An image state above a dielectric film in a pressing field

A film of thickness d = 50 and permittivity 1.5 lies on a metal, so v = 0.05/z + 0.24Σ (−0.2)ⁿ⁻¹/(z + 50n) over n ≥ 1. In atomic units H = −½ d²/dz² + V on the continuum z > 0, with a hard wall at 0 and V = −v + 0.0002z. Enclose E, the lowest level.

Bounds are rounded outwards (lower ones down, upper ones up), and coefficients so as to raise the parabola. Gaps and percentages come from the printed numbers.

Near 0, v ≈ 0.05/z + 0.004376, and far out v ≈ 0.25/z − (25/3)/z². Since V ≥ −0.25/z, the Coulomb level with no nodes, n = 1, gives E ≥ −0.25²/(2·1²) = −1/32. V is concave in z², so it lies below the parabola −0.00636 + 0.00001245z² that touches at z = 17. Its frequency is ω = √0.0000249, so E ≤ −0.00636 + 1.5ω ≤ 0.001125.

The positive function ψ = z (z + 73)^(16.79) exp(−0.281z) has
  Hψ/ψ = V − 0.0394805 + 0.051/z + 4.94799/(z + 73) − 132.55705/(z + 73)².
Interval arithmetic shows that this exceeds −0.00066 everywhere, so by Barta's theorem E does too.
Some values, each from the unrounded v:
z | z·v | V | parabola | Hψ/ψ
0.5 | 0.0522 | −0.104 | −0.00636 | 0.00107
2 | 0.0584 | −0.0288 | −0.00631 | −3.73e-4
4 | 0.0661 | −0.0157 | −0.00616 | −5.65e-4
8 | 0.0800 | −0.00840 | −0.00556 | −6.19e-4
10 | 0.0862 | −0.00662 | −0.00512 | −6.24e-4
20 | 0.112 | −0.00158 | −0.00138 | −6.30e-4
40 | 0.145 | 0.00438 | 0.0136 | −4.17e-4
80 | 0.179 | 0.0138 | 0.0733 | 0.00159

Temple's E ≥ ⟨H⟩ − variance/(ρ − ⟨H⟩) needs a floor ρ under all but one level. Counting nodes in a staircase below V gives ρ = 0.00599. The trial φ = z (1 + 0.08z)exp(−0.13z) has Hφ = z (0.00835 − 0.000676z)exp(−0.13z) + (V + 0.05/z)φ, so ⟨H⟩ ≈ 0.004231 − 0.007918 + 0.003103 = −0.000584, the first term being kinetic, with variance 5.32e-7. Subtracting 5.32e-7/0.00657 gives E ≥ −0.000665.

Lehmann's and Ritz's bounds from z (1 + (α − 0.05)z)exp(−αz), with a geometric sequence of α chosen afresh in each row. The moments (uncertified) are Ritz's, and the variance is that of the mixture with the highest Temple bound. Gaps are relative to the last ⟨v⟩.
functions | first α | ratio | ⟨z⟩ | ⟨v⟩ | variance | lower | upper | gap/⟨v⟩ | seconds, given the α
1 | 0.13 | – | 15.5 | 0.00792 | 5.3e-7 | −0.000665 | −0.000583 | 0.010 | 0.2
2 | 0.15 | 1.2 | 15.4 | 0.00783 | 5.8e-8 | −0.0006172 | −0.0006086 | 0.0011 | 0.01
3 | 0.11 | 1.2 | 15.4 | 0.00784 | 7.9e-8 | −0.0006126 | −0.0006110 | 2.0e-4 | 0.02
5 | 0.1 | 1.2 | 15.4 | 0.00784 | 2.2e-9 | −0.000611934 | −0.000611856 | 9.9e-6 | 0.02
8 | 0.09 | 1.2 | 15.4 | 0.00784 | 8.4e-12 | −0.0006118676 | −0.0006118665 | 1.4e-7 | 0.04

So −0.0006118676 ≤ E ≤ −0.0006118665. Half of the variance comes from z < 6.4 with one function, and from z < 38 with 8. Relative to ⟨v⟩, the earlier lower bounds fall short of the best upper one by 391% (Coulomb) and 0.61% (Barta).

Varying the pressing field:
the pressing field | parabola | lower | upper
0.00007 | −0.001396 | −0.0027772 | −0.0027771
0.00014 | 0.000021 | −0.0015641 | −0.0015640
0.0002 | 0.001125 | −0.0006119 | −0.0006118
0.00028 | 0.002478 | 0.0005721 | 0.0005722
0.00056 | 0.006637 | 0.0042403 | 0.0042405